Stark shift of 2-thietanone at 10 kV/cm

Treat 2-thietanone (SMILES O=C1CCS1) as a rigid rotor with principal axes a, b and c, ignoring nuclear spin. Its calculated dipole (B3LYP/def2-SVPD) is 2.63 D along the a axis and 2.56 D along the b axis. With no angular momentum about the field, a state is a function of the field's direction n = (x, y, z) in the frame (a, b, c). In GHz, with its rounded rotational constants, a coupling of 0.5034 per D·kV/cm and L = −i n×∇ on the unit sphere,

H = 6.83 L_x² + 4.27 L_y² + 2.72 L_z² − 13.2x − 12.9y.

Bound its lowest eigenvalue E, and how well 10 kV/cm orients the dipole. All claims are about this model, not about experiment.

Bounds, including derived ones and any figure marked "at least", are rounded outwards (lower ones down, upper ones up), and the field term's minimum is rounded down. Gaps and percentages come from the printed bounds.

The field term alone gives E ≥ −18.4568. To use the kinetic energy, take Barta's bound E ≥ min Hψ/ψ with ψ = exp(k·n). The linear part of this local energy is (6.99k_x − 13.2)x + (9.55k_y − 12.9)y, when k_z = 0, and the rest is −6.83(n×k)_x² − 4.27(n×k)_y² − 2.72(n×k)_z². Cancelling the linear part, with k ≈ (1.89, 1.35, 0), proves E ≥ −27.7, worse than before. The better choice k = (0.9, 0.7, 0) has

Hψ/ψ ≈ −6.909x − 6.215y − 1.333x² + 3.427xy − 2.203y² − 6.805z².

Add 6.81(x² + y² + z² − 1), which is zero, and complete the squares:

5.477(x + 0.3129y − 0.6307)² + 4.071(y − 0.4979)² + 0.0046z² − 9.998.

Done in exact fractions, this gives E ≥ −10.00.

From above, k = (1.14, 0.9, 0) has |⟨n⟩| = coth 2|k| − 1/(2|k|) = 0.661767, with |k| = 1.45245, and energy (0.661767/1.45245)(3.495·1.14² + 4.775·0.9² − 13.2·1.14 − 12.9·0.9). Hence E ≤ −8.314.

For a convergent ladder, keep the spherical harmonics up to J, and within the rest replace the field term by its minimum, about −18.4568. That lowers H and leaves only shell J + 1 coupled; higher shells lie above 2.72(J + 2)(J + 3) − 18.4568. At J = 0 the coupled levels solve E = −13.2²/[3(−11.47 − E)] − 12.9²/[3(−8.91 − E)], the rest of shell 1 lies at −7.36, and the bound is the least of all these.

J | lower | Ritz (upper) | gap/|E| | time
0 | −18 | 0 | 215% | 4 ms
1 | −9.8 | −7.3 | 30% | 4 ms
2 | −8.425 | −8.333 | 1.1% | 4 ms
3 | −8.3920 | −8.3902 | 0.021% | 5 ms
4 | −8.391530 | −8.391514 | 0.00019% | 6 ms
5 | −8.3915271 | −8.3915269 | 2.4×10⁻⁶% | 8 ms

So the exponentials miss E by 19% from below and 0.92% from above, and the ladder passes them at J = 1 and J = 2. Second-order perturbation theory, −(13.2²/6.99 + 12.9²/9.55)/3 = −14.12, is too low by at least 5.7. Harmonic libration about the field, with quanta 10.02 and 14.28, gives half their sum less 18.4568, or −6.307, too high by at least 2.0. Taken alone, the dipole along a gives [−5.4688, −5.4687] and the dipole along b gives [−4.4279, −4.4278]; their sum is too low by at least 1.5.

E is concave in the field, and its slope against the relative field is −√(13.2² + 12.9²)⟨cos⟩, for the angle between dipole and field. At 9.9 and 10.1 kV/cm it is at least −8.26911 and −8.51428, against at most −8.39152 midway. So (−8.26911 + 8.39152)/0.01 ≤ √(13.2² + 12.9²)⟨cos⟩ ≤ (−8.39152 + 8.51428)/0.01, and for 2-thietanone ⟨cos⟩ lies in [0.6632, 0.6652]. The last Ritz state has ⟨n⟩ = (0.519, 0.419, 0), uncertified, for a dipole along (0.715, 0.699, 0). The next eigenvalue of this H, 6.99 above E without a field, lies in [3.754490, 3.754493] by the last row's matrices, which is 12.1460 to 12.1461 above it.

Gaps and ratios use the printed bounds unless stated. Intermediate decimals and uncertified values are each rounded from full precision, but the libration estimate uses the printed ones. The comparisons with E use the table's best bounds, which are tighter than the worked exponentials'.